Consistent marginals for the spin-(3/2, ½) XXZ bond-alternating chain with a field along z

Each cell n ∈ ℤ has spins aₙ and bₙ of lengths 3/2 and ½ (ħ = 1), and

H = Σₙ [aˣₙbˣₙ + aʸₙbʸₙ + 0.5 (aᶻₙbᶻₙ + bˣₙaˣₙ₊₁ + bʸₙaʸₙ₊₁) + 0.25 bᶻₙaᶻₙ₊₁ − 0.75 (aᶻₙ + bᶻₙ)].

Bound the ground-state energy per cell, e, by requiring a cluster's density matrix to look translation invariant.

Gaps and percentages come from the printed, rounded numbers, unless stated otherwise.

On the consecutive sites a₁, b₁, a₂, sharing each term equally among its copies gives

K = aˣ₁bˣ₁ + aʸ₁bʸ₁ + (1/2) (aᶻ₁bᶻ₁ + bˣ₁aˣ₂ + bʸ₁aʸ₂) + (1/4) bᶻ₁aᶻ₂ − (3/8) (aᶻ₁ + aᶻ₂) − (3/4) bᶻ₁,

whose translates add up to H. The lowest sectors of K begin at −1.614 for total Sᶻ = ½ (7 states), −1.891 for 3/2 (5) and −2.0539 for 5/2 (3). So e ≥ −2.0539 (bounds are verified and rounded outwards). Averaged over translations, the true state has the same reduced density matrix (marginal) on a₁ and a₂, and minimizing ⟨K⟩ under that condition raises the bound to −1.9931. To see what matters, each row below requires one more operator to have the same mean on all its copies in the cluster. Each was picked for its gain and simplicity, from up to 13 tried at that step.

operator | copies' means in the previous optimal density matrix | e ≥ | part of the full gain so far
aᶻₙ | 1.19, 1.44 | −1.9991 | 90%
(aᶻₙ)² | 1.801, 1.831 | −1.9936 | 99%

The multipliers of these conditions add terms that cancel between translates. Rounded, they give the certificate

K′ = aˣ₁bˣ₁ + aʸ₁bʸ₁ + 0.5 aᶻ₁bᶻ₁ + 0.5 (bˣ₁aˣ₂ + bʸ₁aʸ₂) + 0.25 bᶻ₁aᶻ₂ − 0.11 aᶻ₁ − 0.64 aᶻ₂ − 0.75 bᶻ₁ − 0.33 (aᶻ₁)² + 0.33 (aᶻ₂)².

On |3/2, ½, ½⟩, |3/2, −½, 3/2⟩, |½, ½, 3/2⟩ the matrix is [[−1.0825, 0.25√3, 0], [0.25√3, −1.3125, 0.5√3], [0, 0.5√3, −0.4175]]. The lowest sectors of K′ begin at −1.988 for total Sᶻ = −½, −1.852 for ½, −1.989 for 3/2 and −1.9940 for 5/2. So e ≥ −1.9940. The last row's −1.9936 uses the multipliers before rounding, and the full −1.9931 uses all the conditions, in separate certificates.

On a₁…b₂, equal shares give −2.0323, and equal marginals on a₁b₁ and a₂b₂ give −1.9735.

operator | copies' means in the previous optimal density matrix | e ≥ | part of the full gain so far | lost if only this row is dropped (from unrounded values)
aˣₙbˣₙ + aʸₙbʸₙ | −0.56, −0.86 | −1.9772 | 94% | 81%
aᶻₙbᶻₙ | −0.35, −0.43 | −1.9750 | 97% | 2%
(aᶻₙ)²bᶻₙ | −0.566, −0.557 | −1.9738 | 99.5% | 2%

Rounded, the multipliers of these conditions give

K″ = 0.85 (aˣ₁bˣ₁ + aʸ₁bʸ₁) + 0.15 (aˣ₂bˣ₂ + aʸ₂bʸ₂) + 1.03 aᶻ₁bᶻ₁ − 0.53 aᶻ₂bᶻ₂ + 0.5 (bˣ₁aˣ₂ + bʸ₁aʸ₂) + 0.25 bᶻ₁aᶻ₂ − 0.375 aᶻ₁ − 0.375 aᶻ₂ − 0.375 bᶻ₁ − 0.375 bᶻ₂ − 0.6 (aᶻ₁)²bᶻ₁ + 0.6 (aᶻ₂)²bᶻ₂.

The lowest sectors of K″ begin at −1.97425 for total Sᶻ = 0, −1.933 for 1 and −1.97380 for 2. So e ≥ −1.9743. The last row's −1.9738 uses the multipliers before rounding, and the full −1.9735 uses all the conditions, in separate certificates.

Matrix-product states of bond dimension χ give e ≤ −1.928 (χ = 2), −1.9351 (χ = 4) and −1.9356 (χ = 8 to 32). The best product state found has −1.5914, so the correlation energy is about 0.3442. The table's three lower bounds impose no condition, equal means for the terms of H, and equal marginals. The gap from the third to −1.9356 is given relative to the correlation energy.

best cluster tried of each length | states | no condition | terms of H | marginals | gap | time
a₁b₁a₂ | 32 | −2.0539 | −1.9991 | −1.9931 | 17% | 0.05 s
a₁…b₂ | 64 | −2.0323 | −1.9735 | −1.9735 | 11% | 0.08 s
a₁…a₃ | 256 | −2.016 | −1.9453 | −1.9445 | 2.6% | 0.2 s
a₁…b₃ | 512 | −1.988 | −1.9449 | −1.9445 | 2.6% | 0.6 s
b₁…b₄ | 1024 | −1.986 | −1.9395 | −1.9385 | 0.84% | 4 s

Hence −1.9385 ≤ e ≤ −1.9356. The lower bound comes from the marginals on b₁…b₄, by a separate certificate that is not printed. On b₁…b₄, operators outside H close 26% of the gap left at −1.9395.

uncertified mean | optimum on 3 spins | on 7 | trial state
aˣₙbˣₙ + aʸₙbʸₙ | −0.627 | −0.730 | −0.729
aᶻₙbᶻₙ | −0.327 | −0.379 | −0.388
bˣₙaˣₙ₊₁ + bʸₙaʸₙ₊₁ | −0.551 | −0.411 | −0.395
bᶻₙaᶻₙ₊₁ | −0.292 | −0.255 | −0.261
aᶻₙ | 1.289 | 1.171 | 1.178
bᶻₙ | −0.151 | −0.171 | −0.178
(aᶻₙ)² | 1.835 | 1.639 | 1.650

The optimum has entropy 0.38 bits on a₁b₁a₂ but 0.76 on a₁, a drop that no translation-invariant state can have. On b₁…b₄ the drop is 0.29 bits.

With coefficient g on O = aᶻₙ + bᶻₙ, equal marginals within a₁…b₃ and freshly optimized trial states with χ ≤ 16 give:

g | e ≥ | e ≤ | product state | gap | ⟨O⟩ at the optimum | in the trial state
−0.375 | −1.5695 | −1.5612 | −1.2604 | 2.8% | 1.000 | 0.931
−0.75 | −1.9445 | −1.9356 | −1.5914 | 2.6% | 1.000 | 1.000
−1.125 | −2.3195 | −2.3106 | −2.0356 | 3.2% | 1.000 | 1.000
−1.5 | −2.739 | −2.716 | −2.573 | 16% | 1.333 | 1.264
−2.25 | −3.937501 | −3.937499 | −3.937500 | too little correlation energy | 2.000 | 2.000